Is there a gap in a qubit chain with the moves 010 ↔ 100 and 101 ↔ 110?

Each site of an infinite chain has the states |0⟩, |1⟩, and H = Σhᵢ, where hᵢ acts on 3 consecutive sites as P₁ + 2P₂ + P₃, with orthogonal projectors on
P₁: 2|010⟩ − 3|100⟩
P₂: |101⟩ − 3|110⟩
P₃: |011⟩
Bound Δ, the infimum of the positive spectrum over all finite defects and domain walls between zero-energy states.

All bounds are rounded outwards (lower ones down, upper ones up). The percentage width comes from the printed bounds, as does the percentage after “at least”, which is rounded down.

The moves conserve the count N(1). Up to period 3, the repeating patterns on which no term acts are 0 and 1.

Upper bounds. H maps a finite defect in such patterns only to other shapes and positions of it, and any positive level among these is at least Δ (z is the Bloch phase per step, tried at ±1). A search of hundreds of defects for low levels gave these examples:
- …111 0 111… only hops, in steps of 1. On it 5H = 15 − 3z − 3z⁻¹. At z = 1 this is 9/5.
- …000 111… cannot move. On it H = 1.
- …000 1 000… only hops, in steps of 1. On it 13H = 13 − 6z − 6z⁻¹. At z = 1 this is 1/13.

On 4 sites, h₁+h₂ splits the strings on which it acts into connected classes:
0010 0100 1000: [[4,−6,0], [−6,13,−6], [0,−6,9]]/13, eigenvalues 0, 7/13, 19/13
0011 (and 1 more with this spectrum): 1
0101 0110 1001: [[33,−39,−30], [−39,182,0], [−30,0,45]]/65, characteristic polynomial (x − 1)(65x² − 195x + 9), eigenvalues 0.0469, 1, 2.95
1010 1100: [[33,−69], [−69,162]]/65, characteristic polynomial 65x² − 195x + 9, eigenvalues 0.0469, 2.95
1011 1101 1110: [[6,−3,0], [−3,10,−3], [0,−3,9]]/5, characteristic polynomial 25x³ − 125x² + 186x − 81, eigenvalues 0.783, 1.55, 2.66

On 5 sites, h₁+h₂+h₃ has these lowest classes:
00010 00100 01000 10000: [[4,−6,0,0], [−6,13,−6,0], [0,−6,13,−6], [0,0,−6,9]]/13, characteristic polynomial x(x − 1)(169x² − 338x + 97), eigenvalues 0, (13 − 6√2)/13, 1, (13 + 6√2)/13
00011 (and 2 more with this spectrum): 1
00101 00110 01001 10001: [[33,−39,−30,0], [−39,182,0,0], [−30,0,65,−30], [0,0,−30,45]]/65, characteristic polynomial 845x⁴ − 4225x³ + 5852x² − 2229x + 81, eigenvalues 0.0405, 0.550, 1.45, 2.95
01010 01100 10010 10100 11000: [[53,−69,−30,0,0], [−69,227,0,0,0], [−30,0,65,−30,0], [0,0,−30,78,−69], [0,0,0,−69,162]]/65, eigenvalues 0.102, 0.538, 1.38, 3.11, …
10101 10110 11001 11010 11100: [[46,−39,−69,0,0], [−39,195,0,−39,0], [−69,0,162,0,0], [0,−39,0,150,−69], [0,0,0,−69,162]]/65, eigenvalues 0.102, 1.23, 2.75, 3.14, …
10111 11011 11101 11110: [[6,−3,0,0], [−3,15,−3,0], [0,−3,10,−3], [0,0,−3,9]]/5, characteristic polynomial 25x⁴ − 200x³ + 552x² − 621x + 243, eigenvalues 0.954, 1.27, 2.32, 3.45

Lower bounds. Let εₘ be the least nonzero level of m consecutive terms with open ends. Terms more than 2 apart commute, so their products are ≥ 0, and ‖h‖ ≤ 2. Squaring the block and adding its translates, as Knabe did, then gives Δ ≥ (mεₘ − 2² × 2)/(m − 2), which no length below makes positive. More flexibly, a semidefinite program makes Σᵢⱼhᵢhⱼ/(m − |i − j|) − γΣhᵢ/m + Y⊗1 − 1⊗Y ≥ 0 on the block, where Y acts on the excited states of m − 1 terms, within each class of strings that they connect. Over all translates Y cancels and only distant products are missing, so H² ≥ γH and Δ ≥ γ.
m | largest matrix | εₘ ≥ | in the class of | unknowns in Y | γ | seconds
3 | 5 | 0.0405 | 00101 | 20 | 0.0769230 | 0.06
4 | 9 | 0.0378 | 000101 | – | not run | 0.01
5 | 14 | 0.0366 | 0000101 | – | not run | 0.02
6 | 28 | 0.0360 | 00000101 | – | not run | 0.04
7 | 48 | 0.0356 | 000000101 | – | not run | 0.08
8 | 90 | 0.0355 | 0000000101 | – | not run | 0.1
9 | 165 | 0.0354 | 00000000101 | – | not run | 0.2

What mattered at m = 3. Each version of that inequality is limited by a worst block state (uncertified), whose products at distance 0, 1, … add up to about the best γ, in units of its energy. With Y = 0 it has 54, 6, 40% of its energy on successive terms, whereas Y forces equal shares.
version | % of its energy in the leading parts of h | products by distance | γ
Y = 0 | P₁: 54, P₃: 41, P₂: 5 | 1.053, −0.180, −2.485 | none
full | P₁: 100 | 1.0000, −0.9231, ≈0 | 0.0769230

So 0.0769230 ≤ Δ ≤ 1/13, a width of under 0.001% of the upper bound. The level ε₉ ≤ 0.0355, with ≈0, <1, <1, <1, 1, 1, 3, 64, 31% of its energy on successive terms, lies at least 53% below Δ: the ends put it inside the bulk gap.